Weighted clusters for the spin-1/2 Heisenberg model on the pendant-spin hyperoctagon lattice, J = (1, 1)

Spins 1/2 sit on the infinite hyperoctagon lattice with one extra site hanging from every site. Its 3D cell has eight sites (A1 to A4, B1 to B4), and A3(0,1,0) is A3 shifted by (0,1,0) cells. Each cell's ten bonds form two symmetry classes:
class 1, J₁ = 1: A1–A2, A1–A3(0,1,0), A1–A4(−1,0,−1), A2–A3, A2–A4(−1,0,0), A3–A4 (making a connected net)
class 2, J₂ = 1: A1–B1, A2–B3, A3–B2, A4–B4 (to the pendant sites, making dimers)
H = Σ J Sᵢ·Sⱼ counts each bond once, with ħ = 1. Bound the ground-state energy per site, e.

Bounds are rounded outwards (lower ones down, upper ones up). Unless stated otherwise, gaps and percentages come from the printed numbers.

Let c₁, c₂ be the means of ⟨S·S⟩ over each class. Then e = 0.75 c₁ + 0.5 c₂. Adding angular momenta shows c₁ + c₂ ≥ −1 on a two-arm star (A1, A2, B1) and 2c₁ + c₂ ≥ −5/4 on a three-arm star (A1, A2, B1, A3(0,1,0)). Multiplying by 0.25 and 0.25 and summing gives e ≥ −0.5625.

Any state bounds e from above. These repeat a unit along the given cell vectors, perhaps with commuting or disjoint gates on top, so that interval arithmetic can evaluate them on the infinite lattice.
optimized unit | repeated by | e ≤
16 unentangled spins | (1,1,0) (1,0,1) (0,1,1) | −0.3125 + 10⁻⁶
16 spins with 20 commuting gates exp(−iθSᶻSᶻ), one a bond, in local axes | (1,1,0) (1,0,1) (0,1,1) | −0.4329
one 16-site cluster | (1,1,0) (1,0,1) (0,1,1) | −0.4291
one 16-site cluster joined by two 4-site gates | (1,1,0) (1,0,1) (0,1,1) | −0.4457

For Anderson's cluster bound, spread one cell's total couplings, 6 for c₁ and 4 for c₂, over the matching terms in a cluster, to make an operator W. Averaged over its symmetry copies, ⟨W⟩ = 8e in the ground state, so e ≥ λ/8 for its lowest eigenvalue λ. The weights can be tuned, and other terms added with weights that cancel over equivalent places, since neither changes that average. These are six of 41 clusters tried with tuned weights, each the best trade-off of bound and simplicity in its size range, except V, picked as a weaker contrast:
I, A1 with its four neighbours: A1, B1, A2, A3(0,1,0), A4(−1,0,−1)
II, A1 with its four neighbours and three further sites: A1, B1, A2, A3(0,1,0), A4(−1,0,−1), B3, B2(0,1,0), B4(−1,0,−1)
III, A1 with its four neighbours and six further sites: A1, A2, B1, A3(0,1,0), A4(−1,0,−1), B2(0,1,0), B4(−1,0,−1), A2(0,1,0), A2(0,0,−1), A4(0,1,0), A3(−1,0,−1)
IV, A1 with its four neighbours and seven further sites: A1, A2, B1, A3(0,1,0), A4(−1,0,−1), B3, B2(0,1,0), B4(−1,0,−1), A2(0,1,0), A2(0,0,−1), A4(0,1,0), A3(−1,0,−1)
V, a class-1 bond with its six neighbours and four further sites: A1, A2, B1, B3, A3, A3(0,1,0), A4(−1,0,0), A4(−1,0,−1), B2, B2(0,1,0), B4(−1,0,0), B4(−1,0,−1)
VI, A1 with its four neighbours and nine further sites: A1, B1, A2, A3(0,1,0), A4(−1,0,−1), B3, B2(0,1,0), B4(−1,0,−1), A3, A2(0,1,0), A2(0,0,−1), A4(−1,0,0), A4(0,1,0), A3(−1,0,−1)

The table has certified lower bounds on e, with the number of free weights in brackets. The gap is from a row's best bound to the best trial state's energy, relative to that energy's magnitude, 0.4457.
cluster | sites | bonds by class | equal weights | tuned weights | added pair terms | added four-site terms | gap | seconds
I | 5 | 3+1 | −0.4937 | none free | none free | none free | 11% | <0.1
II | 8 | 3+4 | −0.5260 | −0.4881 (1) | −0.4881 (2) | none free | 9.5% | 0.1
III | 11 | 7+3 | −0.4923 | −0.4791 (4) | −0.4667 (17) | −0.4654 (160) | 4.4% | 39
IV | 12 | 7+4 | −0.5019 | −0.4748 (5) | −0.4660 (24) | not run | 4.6% | 0.7
V | 12 | 5+6 | −0.5133 | −0.4783 (2) | −0.4709 (9) | −0.4709 (79) | 5.7% | 1
VI | 14 | 9+4 | −0.4879 | −0.4717 (2) | −0.4655 (7) | not run | 4.4% | 2
On III, tuned weights close 28% of the gap from −0.4923, added pair terms 27% and added four-site terms 2.8%.

Number the sites of VI from 1 to 14. Each row's terms share its weight evenly.
for | terms | equal weight | mean in a ground state of that W | tuned weight
c₁ | 1–3, 1–4, 1–5 | 2 | −0.171 | 4.2
c₁ | 3–9, 3–12, 4–10, 4–13, 5–11, 5–14 | 4 | −0.341 | 1.8
c₂ | 1–2 | 1 | −0.645 | 1.9
c₂ | 3–6, 4–7, 5–8 | 3 | −0.517 | 2.1
Equal weights let c₁ be −0.341 on 3–9 but −0.171 on the equivalent 1–3. Tuning gives these two terms the weights 0.30 and 1.4, and both means become −0.262 in a mixture of the tuned W's lowest states. For total Sᶻ = 1, 2, 3, 4, 5, W's lowest levels are −3.7733, −3.7733, −3.7733, −3.1806, −2.3548, and no other sector goes below the least of them. With these rounded weights, interval Cholesky factorization proves W ≥ −3.7734, so e ≥ −0.4717.

That optimum still tells apart operators that the lattice makes equivalent. Added terms equalize the sets (a), (b) and (c) in turn.
set | added terms | mean just before its turn | weight
(a) | S·S on 1–9, 1–10, 1–11, 1–12, 1–13, 1–14 | 0.137 | −0.04
(a) | S·S on 3–4, 3–5, 4–5 | 0.143 | −0.09
(a) | S·S on 9–12, 10–13, 11–14 | 0.250 | 0.13
(b) | S·S on 1–6, 1–7, 1–8 | 0.187 | −3.7
(b) | S·S on 2–3, 2–4, 2–5 | 0.192 | 2.51
(b) | S·S on 6–9, 6–12, 7–10, 7–13, 8–11, 8–14 | 0.196 | 1.19
(c) | S·S on 2–9, 2–10, 2–11, 2–12, 2–13, 2–14 | −0.151 | 0.86
(c) | S·S on 3–7, 3–8, 4–6, 4–8, 5–6, 5–7 | −0.156 | −0.86
The four earlier weights are now 4.63, 1.37, 3.1, 0.9. With this rounding, W ≥ −3.7249, so e ≥ −0.4657, a gain of 0.006. With unrounded weights, the three steps bring 82%, 13% and 5% of the gain. The table's −0.4655 comes from a separate certificate, with the weights tuned to seven decimals.

The best lower bound is the table's entry for III with added four-site terms, whose certificate isn't printed. So −0.4654 ≤ e ≤ −0.4457, which is 0.1332 to 0.1529 below the unentangled state's −0.3125. Quantum Monte Carlo on 1728 sites at temperature 1/40 gives an uncertified −0.4541 ± 0.0001, 57% of the way from the lower bound to the upper.
uncertified mean | optimum of cluster III | best trial state | difference × coefficient in e
c₁ | −0.2504 | −0.2411 | 0.0070
c₂ | −0.5551 | −0.5298 | 0.0127
The last column adds up to 0.0197, which is cluster III's gap.

Retuning cluster IV, without added terms, at other values of J₂ gives these bounds, beside its uncertified means:
J₂ | e ≥ | c₁ | c₂
0.25 | −0.3228 | −0.39 | −0.25
0.5 | −0.3613 | −0.36 | −0.36
0.75 | −0.4124 | −0.32 | −0.46
1.25 | −0.5467 | −0.22 | −0.61
1.5 | −0.6253 | −0.18 | −0.65
2 | −0.7945 | −0.13 | −0.70
Used as a trial state at another J₂, the original ground state has energy e + (0.5 c₂)(J₂ − 1), which can't be below that row's bound. Since e ≤ −0.4457, J₂ = 2 gives c₂ ≥ (−0.7945 + 0.4457)/0.5 ≥ −0.698 and J₂ = 0.5 gives c₂ ≤ (−0.3613 + 0.4457)/(−0.25) ≤ −0.337.